Exactly solvable pieces for the spin-1 Heisenberg model on a modulated triangular lattice, J = (1, 2/3, 1/2)

Spins 1 sit on an infinite triangular lattice with a periodic pattern of couplings. Its 2D cell has two sites (A1, A2), and A2(−1,0) is A2 shifted by (−1,0) cells. Each cell's six bonds form three symmetry classes:
class 1, J₁ = 1: A1–A2, A1–A2(−1,0) (making chains)
class 2, J₂ = 2/3: A1–A1(1,0), A2–A2(1,0) (making chains)
class 3, J₃ = 1/2: A1–A2(0,1), A1–A2(−1,1) (making chains)
H = Σ J Sᵢ·Sⱼ counts each bond once, with ħ = 1. Bound the ground-state energy per site, e.

Decimal bounds are rounded outwards (lower ones down, upper ones up). Gaps and percentages come from the printed numbers.

Let cₖ be the mean of ⟨S·S⟩ over class k. The classes have 1, 1 and 1 bonds per site, so e = c₁ + (2/3)c₂ + (1/2)c₃. An operator inequality on a small piece, averaged over its symmetry copies, constrains c₁, c₂ and c₃ in any state. Minimizing e under such constraints gives a lower bound. A piece's sites are numbered as listed, and a sum of spins shares its letter with its quantum number.

Single bonds allow −2 ≤ c₁, c₂, c₃ ≤ 1, so e ≥ −13/3, with the optimum c = (−2, −2, −2).

Stars.
(a) On the four-arm star {A1, A2, A1(1,0), A1(−1,0), A2(−1,0)}, K = S₂+S₃+S₄+S₅ and T = S₁+K give S₁·K = (1/2)T(T+1) − (1/2)K(K+1) − 1, with minimum −5 at (K, T) = (4, 3) (next −4 at (3, 2), then −3 at (2, 1)). Its bonds 1–2, 1–5 (class 1) and 1–3, 1–4 (class 2) give 2c₁ + 2c₂ ≥ −5, which the last optimum's −8 violates.
(b) The four-arm star {A1, A2, A2(−1,0), A2(0,1), A2(−1,1)} has the levels of (a). Its bonds 1–2, 1–3 (class 1) and 1–4, 1–5 (class 3) give 2c₁ + 2c₃ ≥ −5, which the last optimum's −8 violates.
(c) On the six-arm star {A1, A2, A1(1,0), A1(−1,0), A2(−1,0), A2(0,1), A2(−1,1)}, K = S₂+…+S₇ and T = S₁+K give S₁·K = (1/2)T(T+1) − (1/2)K(K+1) − 1, with minimum −7 at (K, T) = (6, 5) (next −6 at (5, 4), then −5 at (4, 3)). Its bonds 1–2, 1–5 (class 1), 1–3, 1–4 (class 2) and 1–6, 1–7 (class 3) give 2c₁ + 2c₂ + 2c₃ ≥ −7, which the last optimum's −12 violates.
By (a), (b) and (c), e = (1/4)(2c₁ + 2c₂) + (1/6)(2c₁ + 2c₃) + (1/12)(2c₁ + 2c₂ + 2c₃) ≥ −5/4 − 5/6 − 7/12 = −8/3, now at c = (−3/2, −1, −1).

Simplices.
(d) On the triangle {A1, A1(1,0), A2(0,1)}, T = S₁+S₂+S₃ gives S₁·S₂ + S₁·S₃ + S₂·S₃ = (1/2)T(T+1) − 3, with minimum −3 at T = 0 (next −2 at 1, then 0 at 2). Its bonds 1–2 (class 2) and 1–3, 2–3 (class 3) give c₂ + 2c₃ ≥ −3, which the last optimum's −3 just meets.
(e) The triangle {A1, A2, A1(1,0)} has the levels of (d). Its bonds 1–2, 2–3 (class 1) and 1–3 (class 2) give 2c₁ + c₂ ≥ −3, which the last optimum's −4 violates.
By (b), (d) and (e), e = (1/24)(2c₁ + 2c₃) + (5/24)(c₂ + 2c₃) + (11/24)(2c₁ + c₂) ≥ −5/24 − 5/8 − 11/8 = −53/24, now at c = (−5/4, −1/2, −5/4).

Complete multipartite pieces gain nothing, as c = (−5/4, −1/2, −5/4) still satisfies all 3 inequalities kept for these pieces, which aren't listed here.

Pieces with weighted inner bonds.
(f) On the bow tie {A1, A2, A1(1,0), A1(−1,0), A2(−1,0)}, K = S₂+S₃, L = S₄+S₅, M = K+L and T = S₁+M give 2S₁·M + S₄·S₅ + S₂·S₃ = T(T+1) − M(M+1) + (1/2)L(L+1) + (1/2)K(K+1) − 6, with minimum −8 at (K, L, M, T) = (1, 1, 2, 1), (1, 2, 3, 2) and (2, 2, 4, 3) (next −7 at (0, 1, 1, 0) and (0, 2, 2, 1)), up to swapping like groups of sites. Its bonds 1–2, 1–5, 2–3, 4–5 (class 1) and 1–3, 1–4 (class 2), counted with their weights, give 6c₁ + 4c₂ ≥ −8, which the last optimum's −19/2 violates.
(g) The bow tie {A1, A2, A2(−1,0), A2(0,1), A2(−1,1)} has the levels of (f). Its bonds 1–2, 1–3 (class 1), 2–3, 4–5 (class 2) and 1–4, 1–5 (class 3), counted with their weights, give 4c₁ + 2c₂ + 4c₃ ≥ −8, which the last optimum's −11 violates.
(h) On the three-triangle windmill {A1, A2, A2(−1,0), A1(1,0), A2(0,1), A1(−1,0), A2(−1,1)}, K = S₂+S₃, L = S₄+S₅, M = S₆+S₇, N = K+L+M and T = S₁+N give 2S₁·N + S₆·S₇ + S₄·S₅ + S₂·S₃ = T(T+1) − N(N+1) + (1/2)M(M+1) + (1/2)L(L+1) + (1/2)K(K+1) − 8, with minimum −11 at (K, L, M, N, T) = (1, 1, 1, 3, 2), (1, 1, 2, 4, 3), (1, 2, 2, 5, 4) and (2, 2, 2, 6, 5) (next −10), up to swapping like groups of sites. Its bonds 1–2, 1–3 (class 1), 1–4, 1–6, 2–3 (class 2) and 1–5, 1–7, 4–5, 6–7 (class 3), counted with their weights, give 4c₁ + 5c₂ + 6c₃ ≥ −11, which the last optimum's −15 violates.
By (f), (g) and (h), e = (11/120)(6c₁ + 4c₂) + (7/80)(4c₁ + 2c₂ + 4c₃) + (1/40)(4c₁ + 5c₂ + 6c₃) ≥ −11/15 − 7/10 − 11/40 = −41/24, now at c = (−1, −1/2, −3/4).

Trial states give upper bounds.
Point the spins in a plane, with A1 at 0°, A2 at 125°, and turn them by 250° and 0° per cell along the two axes. Then c₁ = cos 125°, c₂ = cos 110° and c₃ = cos 125°, so e ≤ −1.0883.
Put A2 down and A1 up in every cell. Then 2 of 2, 0 of 2 and 2 of 2 bonds are antiparallel, so c = (−1, 1, −1) and e ≤ −5/6 < −0.8333.
On each antiparallel bond, with i up and j down, now apply exp(−2iθ SˣᵢSʸⱼ), and write s = sin θ, u = cos θ. These gates commute, and a partner of spin S shortens a site's mean spin by u^(2S). Summing 2S over a site's partners gives m = 8. With g = uᵐ⁻¹, a gated bond's ⟨S·S⟩ is multiplied by gᵢgⱼ + s(gᵢ + gⱼ), and any other's by u^(2S) for each partner that its ends don't share:
  c₁ = −u¹⁴ − 2su⁷
  c₂ = u⁸
  c₃ = −u¹⁴ − 2su⁷
At s = 0.17, c ≈ (−1.1213, 0.8893, −1.1213) and e ≤ −1.0890.
Or isolate the bond {A1, A2}, repeated in every cell. Rotation-averaged ground states make all other bonds vanish. So e ≤ (−2)/2 = −1.

Each row keeps the pieces above it, except in the last column. Gaps run from the exact fractions above to the −1.0890 of the gated state, relative to its magnitude.
pieces added | inequalities kept for these pieces (the strongest for each left side) | e ≥ | gap | e ≥ from these and single bonds
single bonds | 6 | −4.3334 | 298% | −4.3334
stars | 16 | −2.6667 | 145% | −2.6667
simplices | 2 | −2.2084 | 103% | −2.3334
complete multipartite pieces | 3 | −2.2084 | 103% | −3.2500
pieces with weighted inner bonds | 122 | −1.7084 | 57% | −1.7084
The last column also rests on:
  2c₁ + 2c₂ ≥ −6, from equal weights on the square {A1, A2, A1(1,0), A2(−1,0)} (opposite corners first)
  2c₁ + 2c₃ ≥ −6, from equal weights on the square {A1, A1(1,0), A2, A2(0,1)} (opposite corners first)
  2c₂ + 2c₃ ≥ −6, from equal weights on the square {A1, A2(0,1), A1(1,0), A2(−1,1)} (opposite corners first)
  for simplices, e = (1/6)c₁ + (1/4)(c₂ + 2c₃) + (5/12)(2c₁ + c₂) ≥ −1/3 − 3/4 − 5/4 = −7/3
  for complete multipartite pieces, e = (7/24)(2c₁ + 2c₂) + (5/24)(2c₁ + 2c₃) + (1/24)(2c₂ + 2c₃) ≥ −7/4 − 5/4 − 1/4 = −13/4
Of the inequalities kept in all rows together, 132 aren't printed above, as no bound in the table needs them.

So −1.7084 ≤ e ≤ −1.0890. The gated state leaves slack 4.8294 in (f), 0.8082 in (g) and 4.2335 in (h). Multiplied by 11/120, 7/80 and 1/40, that is 71.5%, 11.4% and 17.1% of the gap of 0.6194. With e ≤ −1.0890, single bonds and the lettered inequalities force c₁ ≤ 0.492; −1.694 ≤ c₃ ≤ 0.489.

Varying J₂ alone also uses:
  4c₁ + c₂ ≥ −5, from weights 2 (1–2, 1–3) and 1 (2–3) on the triangle {A1, A2, A2(−1,0)}
  5c₁ + 2c₂ ≥ −6, from weights 3 (3–4) and 1 (1–3, 1–4, 2–3, 2–4) on the braced square {A1(1,0), A2(−1,0), A1, A2}
  2c₁ + 3c₂ ≥ −5, from weights 1 (1–2, 1–3, 1–4, 1–5, 4–5) on the 5-site piece {A1, A1(1,0), A1(−1,0), A2, A2(−1,0)}
  3c₂ + 2c₃ ≥ −5, from weights 1 (1–2, 1–3, 1–4, 1–5, 4–5) on the 5-site piece {A1, A1(1,0), A1(−1,0), A2(0,1), A2(−1,1)}
  2c₁ + 4c₂ + 2c₃ ≥ −7, from weights 1 (1–2, 1–3, 1–4, 1–5, 1–6, 1–7, 4–5, 6–7) on the 7-site piece {A1, A1(1,0), A1(−1,0), A2, A2(−1,0), A2(0,1), A2(−1,1)}
  4c₁ + 6c₂ + 6c₃ ≥ −12, from weights 2 (1–2, 1–3, 1–4, 1–5, 1–6, 1–7, 6–7) and 1 (2–3, 4–5) on the three-triangle windmill {A1, A1(1,0), A2(0,1), A1(−1,0), A2(−1,1), A2, A2(−1,0)}
The bound is then a broken line:
J₂ | optimal c | e ≥
0 to 3/8 | (−3/2, 1, −1) | −2 + J₂
3/8 to 9/20 | (−4/3, 1/3, −5/6) | −7/4 + (1/3)J₂
9/20 to 31/36 | (−1, −1/2, −3/4) | −11/8 − (1/2)J₂
31/36 to 17/18 | (−2/3, −1, −5/9) | −17/18 − J₂
17/18 to 4/3 | (−3/7, −19/14, −5/14) | −17/28 − (19/14)J₂
4/3 to 7/4 | (−2/5, −7/5, −3/10) | −11/20 − (7/5)J₂
7/4 to 2 | (−1/4, −3/2, −1/4) | −3/8 − (3/2)J₂